Hooke's atom, between two solvable couplings

Two electrons in ℝ³ have H = ½(p₁² + p₂² + r₁² + r₂²) + V in oscillator units, with V = 5/r at distance r. In atomic units that is ω = 1/25. E is the lowest level with relative angular momentum 1 (a triplet) and an unexcited centre of mass.

Bounds are rounded outwards (lower ones down, upper ones up), and λ's fraction of the way between the solvable couplings is rounded down. Relative errors come from the printed numbers.

Write the state as f(r) times the free r exp(−r²/4). On f, H = 4 + K + V, and means ⟨…⟩ have the weight r⁴ exp(−r²/2). Here Krᵏ = k rᵏ − k(k + 3) rᵏ⁻². With V = λ/r and ε = E − 4, f = Σcₖrᵏ needs k(k + 3)cₖ = λcₖ₋₁ + (k − 2 − ε)cₖ₋₂, with c₀ = 1.

To end at degree 2 the series needs ε = 2, and then c₁ = (1/4)λ, c₂ = −1/5 + (1/40)λ² and c₃ = −(1/40)λ + (1/720)λ³. The largest zero of c₃, λ² = 18, λ ≈ 4.24264, gives the nodeless ground state f ≈ 1 + 1.061r + 0.2500r².

To end at degree 3 the series needs ε = 3, and then c₁ = (1/4)λ, c₂ = −3/10 + (1/40)λ², c₃ = −(2/45)λ + (1/720)λ³ and c₄ = 3/280 − (5/2016)λ² + (1/20160)λ⁴. The largest zero of c₄, λ² = 25 + √409, λ ≈ 6.72486, gives likewise f ≈ 1 + 1.681r + 0.8306r² + 0.1235r³.

ε(λ) is concave, being a minimum of linear functions, and λ = 5 lies at least 0.30511 of the way from 4.24264 to 6.72486, so ε ≥ 2 + 0.30511 ≥ 2.305. The two exact states, used as trial states, give the tangents 2 + 0.75736 × 0.42309 ≤ 2.3205 and 3 − 1.72486 × 0.38471 ≤ 2.3365, whose slopes are their means of 1/r. The chord can be rescaled. Give the first problem 0.71 of the relative kinetic energy and 0.621 of the trap, and the second the rest. They use 4.24264(0.71³ × 0.621)^¼ + 6.72486(0.29³ × 0.379)^¼ ≈ 4.9983 of λ, so ε ≥ (9/2)√(0.71 × 0.621) + (11/2)√(0.29 × 0.379) − 5/2 ≥ 2.3114.

At λ = 5 itself, take ε = 2.275, the best from a scan, and stop at degree 3, working with exact coefficients and rounding only for display:
f ≈ 1 + 1.25r + 0.3975r² + 0.021875r³
(K + V − 2.275)f ≈ 6.250×10⁻⁵r² + 0.01586r³.
Both are positive, so Barta gives ε ≥ 2.275.
With 2.5 and degree 2:
f ≈ 1 + 1.25r + 0.375r²
(K + V − 2.5)f ≈ −0.1875r².
Their signs differ everywhere, so the mean energy is lower and ε ≤ 2.5.

⟨Krᵏ⟩ = 0 and ⟨r⟩ = μ = (8/3)√(2/π) ≈ 2.127692 give ⟨r²⟩ = 5, ⟨r³⟩ = 6μ, ⟨r⁴⟩ = 35, ⟨r⁵⟩ = 48μ and ⟨r⁶⟩ = 315. So Barta's unrounded f has ⟨f²⟩ ≈ 40.723, mean 2.275 + 0.0405607 and variance 0.0003054. The series ends at degree 4 with one change of sign at λ ≈ 4.575, where the second level is therefore at least 4, and it rises with λ, so Temple subtracts 0.0003054/(4 − 2.3155607).

Against the estimate ε ≈ 2.31539664 from 14 powers:
method | ε | relative error
chord | ≥ 2.305 | 0.45%
rescaled chord | ≥ 2.3114 | 0.17%
series of degree 3 | ≥ 2.275 | 1.7%
Temple | ≥ 2.315379 | 0.00076%
better tangent | ≤ 2.3205 | 0.22%
series of degree 2 | ≤ 2.5 | 8.0%
mean of Barta's f | ≤ 2.31557 | 0.0075%
Hence 6.315379 ≤ E ≤ 6.31557.